The transverse-field Ising model on a hexagonal antiprism, at Γ = 1

With Pauli matrices on 12 sites, H = C − Γ Σ Xᵢ and C = Σ J ZᵢZⱼ over 24 bonds:
J = −1 on the path 1–2–…–12, 1–6, 1–7, 1–8, 2–8, 2–9, 3–9, 3–10, 4–10, 4–11, 5–11, 5–12, 6–12, 7–12
Bound the lowest energy E₀.

Bounds are rounded outwards (lower ones down, upper ones up), and the values g(b) are rounded down before they are summed. Errors come from the printed bounds.

C is least, −24, in 2 configurations, such as all up. So −24 − 12×1 = −36 ≤ E₀ ≤ −24. Give each site half of its bonds' energy, of size at most ½Σ|J|. Xᵢ anticommutes with that, so E₀ ≥ −12×√(1² + 2²) ≥ −26.833.

No off-diagonal element is positive, so E₀ ≥ min Hψ/ψ over configurations, for any ψ > 0 (Barta). Take ψ = r^(C/2) with r = 0.628. If flipping site i raises C by 2bᵢ, then Hψ/ψ = Σ g(bᵢ) with g(b) = −b/2 − 0.628ᵇ, which is at least −2.156 at b = 4, −1.395 at 2, −1 at 0, −1.536 at −2, −4.43 at −4. The worst configuration at each value of C:
C | configurations | down spins of the worst | Hψ/ψ
−24 | 2 | {} | 12g(4) ≥ −25.872
−16 | 24 | {1} | 7g(4) + 4g(2) + g(−4) ≥ −25.102
−12 | 132 | {1,7} | 6g(4) + 2g(2) + 2g(0) + 2g(−2) ≥ −20.798
−8 | 276 | {2,7} | 4g(4) + 4g(2) + 2g(0) + 2g(−4) ≥ −25.064
−4 | 828 | {1,5,7} | 3g(4) + 3g(2) + 2g(0) + 3g(−2) + g(−4) ≥ −21.691
0 | 1288 | {2,5,7} | g(4) + 4g(2) + 4g(0) + 3g(−4) ≥ −25.026
4 | 1212 | {2,4,7,9} | 4g(2) + 2g(0) + 4g(−2) + 2g(−4) ≥ −22.584
8 | 330 | {2,5,7,10} | 8g(0) + 4g(−4) ≥ −25.72
12 | 4 | {1,3,5,7,9,11} | 12g(−2) ≥ −18.432
So Barta's bound is E₀ ≥ −25.872.

The eigenvector certifies −25.50830 ≤ E₀ ≤ −25.50829. It has mean X ≈ 0.25, and weight ≈ 0.82 on the 2 minima of C. Optimized Barta and Rayleigh bounds, with sizes counted after symmetry, and errors from that upper end relative to the 1.50829 that it gains below −24:
  log ψ ∝ C (1 parameter): −25.857 (23%) and −25.145 (24%)
  a weight per bond (2 parameters): −25.857 (23%) and −25.185 (21%)
  + ZᵢZⱼ at distance 2 (4 parameters): −25.648 (9.3%) and −25.436 (4.8%)
  + all ZᵢZⱼ (6 parameters): −25.604 (6.3%) and −25.461 (3.1%)
  + any function of each bᵢ (8 parameters): −25.521 (0.84%) and −25.4983 (0.66%)
Minimizing ⟨H⟩ subject only to ⟨O†O⟩ ≥ 0 needs no enumeration. It gives −25.721 (14%; 19 moments) with O spanned by 1 and single Paulis, −25.721 (14%; 43 moments) with bond ZZ too and −25.5153 (0.46%; 289 moments, 1 s) with all bond strings.

The two simple lower bounds at other fields, each retuned:
Γ | anticommutation ≥ | r | Barta ≥ | E₀ ≤
0.25 | −24.19 | 0.43 | −24.11 | −24.09
3 | −43.27 | 0.831 | −41.17 | −38.92
10 | −122.38 | 0.949 | −121.33 | −120.65